Free energy of the lattice gas with at most two particles to a bond on the edge-decorated diamond lattice

The infinite edge-decorated diamond lattice has sites A to F in each cell (x,y,z). The bonds are A–B, A–F(0,0,−1), B–C, B–D, B–E(−1,0,0), C–F(0,−1,0), D–F, E–F and their translates, where a bare letter means cell 0. Each site holds n = 0 to 2 particles, and cᵢⱼ is 1 if nᵢ + nⱼ > 2 and otherwise 0. The Boltzmann weight has a factor (1 − cᵢⱼ) for each bond and 8^nᵢ for each site. Z sums these weights on a box of N sites with free boundaries. Bound p = lim (ln Z)/N, which is −βf per site.

Bounds are rounded outwards (lower ones down, upper ones up), and the gaps between them come from the printed numbers.

Give the states 0, 1, 2 independent probabilities (1/71, 8/71, 62/71) on A, C, D and E; (1, 0, 0) on B and F, which breaks no exclusion. By Gibbs–Bogoliubov, p is at least any state's entropy plus its mean log weight, here 0.2829 + (88/71) ln 8, so p ≥ 2.8602.

Order the sites by z, then y, then x, then letter, and write the weight as a product of one factor W per site, which depends on that site and on a few earlier ones, its shield. Summing over the last site turns its W into a number R(shield), and so on backwards, so each site multiplies Z by between min R and max R. Moving a positive factor from some sites in one W to their translates in another leaves p unchanged, and can make R more even. Each site is numbered 0, and its shield 1, 2, … is the first k of its list, but always includes those before the semicolon, with which it interacts.
A: F(0,0,−1); E(−1,0,0), F(0,−1,0), F(1,−1,0), F(0,1,−1), F(1,0,−1)
B: A, E(−1,0,0); F(0,−1,0), F(1,−1,0), F(0,1,−1), F(1,0,−1)
C: B, F(0,−1,0);
D: B; F(1,−1,0), F(0,1,−1), F(1,0,−1), F(−1,0,0), F(1,1,−1)
E: D, F(1,−1,0), F(1,0,−1), F(0,1,−1), F(1,1,−1), F(2,−1,0)
F: E, D; F(0,1,−1), F(−1,0,0), F(1,−1,0), F(0,2,−1)
States that break an exclusion within the shield cannot occur, and are left out.

With nothing moved, only the sites that interact with site 0 matter.
A: W = (1 − c₀₁) · 8^n₀, so R(0) = 1 + 8 + 64 = 73, R(1) = 1 + 8 = 9, R(2) = 1.
B: W = (1 − c₀₁)(1 − c₀₂) · 8^n₀, so R(00) = 1 + 8 + 64 = 73, R(01) = R(10) = R(11) = 1 + 8 = 9, and otherwise R = 1.
C: W = (1 − c₀₁)(1 − c₀₂) · 8^n₀, so R(00) = 1 + 8 + 64 = 73, R(01) = R(10) = R(11) = 1 + 8 = 9, and otherwise R = 1.
D: W = (1 − c₀₁) · 8^n₀, so R(0) = 1 + 8 + 64 = 73, R(1) = 1 + 8 = 9, R(2) = 1.
E: W = 8^n₀, and R = 1 + 8 + 64 = 73 always.
F: W = (1 − c₀₁)(1 − c₀₂) · 8^n₀, so R(00) = 1 + 8 + 64 = 73, R(01) = R(10) = R(11) = 1 + 8 = 9, and otherwise R = 1.
Hence 1 × 1 × 1 × 1 × 73 × 1 ≤ e^(6p) ≤ 73 × 73 × 73 × 73 × 73 × 73, and 0.715 ≤ p ≤ 4.291.

At k = 0, move factors from 1 of A to 0 of F; 1 of B to 0 of A; 1 of C to 0 of B; 2 of C to 0 of F; 1 of D to 0 of B; 2 of B to 0 of E; 2 of F to 0 of D and 1 of F to 0 of E.
A: W = (1 − c₀₁) · 8^n₀ · (15/2)^n₁ · (8/9)^n₀, so R(0) = 1 + 64/9 + 4096/81 = 4753/81, R(1) = 15/2 + 160/3 = 365/6, R(2) = 225/4.
B: W = (1 − c₀₁)(1 − c₀₂) · (9/8)^n₁ · (1/3)^n₀ · (15/14)^(n₂²), so R(00) = 1.444, R(01) = 1.429, R(02) = 1.318, R(10) = 1.500, R(11) = 1.607, R(12) = 1.483, R(20) = 1.266, R(21) = 1.356, R(22) = 1.668.
C: W = (1 − c₀₁)(1 − c₀₂) · 8^n₀ · 3^(n₁ + n₂), so R(00) = 1 + 8 + 64 = 73, R(02) = R(20) = 9, R(11) = R(22) = 9 + 72 = 81, and otherwise R = 27.
D: W = (1 − c₀₁) · 8^(n₀ + n₁) · (16/17)^(n₀²), so R(0) = 1 + 7.53 + 50.22 = 58.75, R(1) = 8.00 + 60.24 = 68.24, R(2) = 64.00.
E: W = 8^n₀ · (14/15)^(n₀²) · (16/17)^(n₀²), and R = 1 + 7.03 + 38.11 = 46.14 always.
F: W = (1 − c₀₁)(1 − c₀₂) · 8^n₀ · (2/15)^n₀ · (1/3)^n₀ · (17/16)^(n₁² + n₂²), so R(00) = 1 + 0.356 + 0.126 = 1.482, R(01) = R(10) = 1.0625 + 0.3778 ≈ 1.440, R(02) = R(20) = 1.274, R(11) = 1.129 + 0.401 = 1.530, R(12) = R(21) = 1.354, R(22) = 1.624.
Hence, rounding outwards, 225/4 × 1.265 × 9 × 58.74 × 46.13 × 1.274 ≤ e^(6p) ≤ 365/6 × 1.668 × 81 × 68.24 × 46.14 × 1.625, and 2.434 ≤ p ≤ 2.926.

Next, arbitrary moved factors are optimized for each side separately, the lower one by a local search. The upper bound is then the Markov entropy decomposition, which replaces the entropy per site by that of a site given its shield. Gaps are relative to Δ ≈ 2.86, the midpoint of the best bounds.
k | shield states | p ≥ | p ≤ | gap/Δ | time
0 | 34 | 2.860 | 2.877 | 0.59% | 0.3 s
1 | 36 | 2.8601 | 2.8659 | 0.20% | 0.4 s
2 | 54 | 2.8606 | 2.8625 | 0.066% | 0.3 s
3 | 144 | 2.8609392 | 2.8609440 | 0.00017% | 0.4 s
4 | 414 | 2.86093941 | 2.86094033 | 3.2×10⁻⁵% | 0.6 s
5 | 1,224 | 2.86093941 | 2.86093984 | 1.5×10⁻⁵% | 3 s
6 | 3,654 | 2.860939411 | 2.860939443 | 1.1×10⁻⁶% | 14 s

The table's lower bounds first beat the product state's at k = 2. The Bethe approximation, 2.860939413, is not excluded by the bounds. At k = 4, the upper bound is 4.291 with nothing moved, 2.8762 with one-site factors, 2.8609654 with pairs, 2.86094034 with triples and 2.86094033 with four-site factors, as with all factors.

The local distribution that attains the k = 6 upper bound has, uncertified, ⟨nᵢ⟩ = 1.240, against 1.239 in the product state. With the weight 8^(nᵢ) changed to w^(nᵢ), the bounds on p are these.
w | product state ≥ | k = 4 ≥ | k = 4 ≤
3 | 1.709 | 1.72019 | 1.72032
5 | 2.289 | 2.291813 | 2.291826
6 | 2.507 | 2.5089367 | 2.5089413
8 | 2.860 | 2.86093941 | 2.86094033
10 | 3.139 | 3.14001413 | 3.14001440
15 | 3.656 | 3.6558 | 3.6596